A nuclear rotor with a frozen quasiparticle at spin 21/2: bounds from sums of squares

A rigid core with rotational constants a_k = 5, 3, 2 carries a fixed angular momentum j = (0, 0, 9/2). Its energy is Σ a_k (S_k − j_k)², less the constant 40.5. On the 22 states of S = 21/2, with [S_x, S_y] = iS_z,
H = 5 S_x² + 3 S_y² + 2 S_z² − 18 S_z.
Bound the lowest eigenvalue E.

Bounds are rounded outwards (lower ones down, upper ones up). Gaps and percentages come from the printed numbers, unless stated otherwise.

A coherent state along the unit vector n has ⟨S_x²⟩ = 105 n_x² + 5.25, so ⟨H⟩ = 525 n_x² + 315 n_y² + 210 n_z² − 189 n_z + 52.5. At n = (0, 0, 1), E ≤ 73.50. At the unrounded minimum the curvatures of ⟨H⟩/S are 38.00 and 78.00, so harmonic fluctuations would lower its 73.500 by (√78.00 − √38.00)²/4, to 71.721 (uncertified). With m the projection on the unrounded best n, the states m = 19/2 and 17/2 lie 58.0 and 112 above m = 21/2, and |⟨21/2|H|17/2⟩| ≈ 14.5. Mixing m ≥ 17/2 gives E ≤ 71.656, m ≥ 13/2 gives E ≤ 71.575 and m ≥ 5/2 gives E ≤ 71.572.

Berezin–Lieb. H is an integral over coherent-state projectors, which resolve the identity, of a function found by S_x → 11.5 n_x and S_x² → 11.5·12 n_x² − 5.75. So E is at least that function's minimum on the sphere. The function is 690 n_x² + 414 n_y² + 276 n_z² − 207 n_z − 57.5. Adding −172.5 (n² − 1) and completing squares, E ≥ −57.5 + 172.5 − 103.5²/103.5 ≥ 11.50.

Real squares. Adding −1.18 times the Casimir S_x² + S_y² + S_z² = 120.75 gives H − 142.485 = 3.82 S_x² + 1.82 S_y² + 0.82 S_z² − 18 S_z. Completing each square, E ≥ 142.485 − 9²/0.82 ≥ 43.70. Equality would need the sharp values S_x = 0, S_y = 0 and S_z ≈ 11.0, against ΔS_x ΔS_y ≥ |⟨S_z⟩|/2 ≈ 5.5.

Complex squares are positive too, and bring in the commutators:
A = 3.7382 S_x + 2.549 iS_y, A†A = 13.97413924 S_x² + 6.497401 S_y² − 9.5286718 S_z,
B = 0.7382 S_z − 7.7255, B†B = 0.54493924 S_z² − 11.4059282 S_z + 59.68335025.
With −1.2618 times the Casimir,
H − 152.36235 = 3.7382 S_x² + 1.7382 S_y² + 0.7382 S_z² − 18 S_z = A†A/3.7382 + B†B/0.7382 + r S_y² − 7.7255²/0.7382,
where r = 1.7382 − 2.549²/3.7382 ≈ 9.0×10⁻⁵ > 0. So E ≥ 152.36235 − 7.7255²/0.7382 ≥ 71.512.

Diagonalization gives E ≤ 71.57104, which is about 1.93 below the best coherent state's 73.500. Gaps are shares of that 1.93. The ground state's unrounded moments give ⟨A†A/3.7382⟩ ≈ 0.0020, ⟨B†B/0.7382⟩ ≈ 0.056 and ⟨r S_y²⟩ ≈ 0.00069. The harmonic estimate is too high by 7.8%. The best sums of squares of polynomials of degree d in the spin give these bounds, beside the (uncertified) moments of their dual solutions. Each row has its own certificate, which isn't printed, so d = 1 can beat the rounded squares above.
d | operators | E ≥ | gap | ⟨S_x²⟩ | ⟨S_y²⟩ | ⟨S_z²⟩ | ⟨S_z⟩ | time
1 | 4 | 71.51320 | 3.0% | 3.57 | 7.67 | 109.51 | 10.46 | 30 ms
2 | 9 | 71.57103 | 0.00052% | 3.61 | 7.58 | 109.56 | 10.46 | 80 ms
exact | – | 71.57103 | – | 3.61 | 7.58 | 109.56 | 10.46 | –

For other spins, with the linear terms multiplied by S/10.5, the energy, that scale and each method's gap are below. The row S = 21/2 uses the figures above, and the others unrounded ones.
S | E ≤ | scale | Berezin–Lieb | real squares | d = 1 | d = 2
5/2 | 11.30 | 0.491 | 3216% | 1318% | 10% | 0.15%
5 | 26.21 | 0.937 | 3161% | 1403% | 5.9% | ≤0.01%
21/2 | 71.58 | 1.93 | 3112% | 1444% | 3.0% | 0.00052%
21 | 206.18 | 3.83 | 3089% | 1463% | 1.5% | ≤0.01%
42 | 664.38 | 7.62 | 3076% | 1472% | 0.78% | ≤0.01%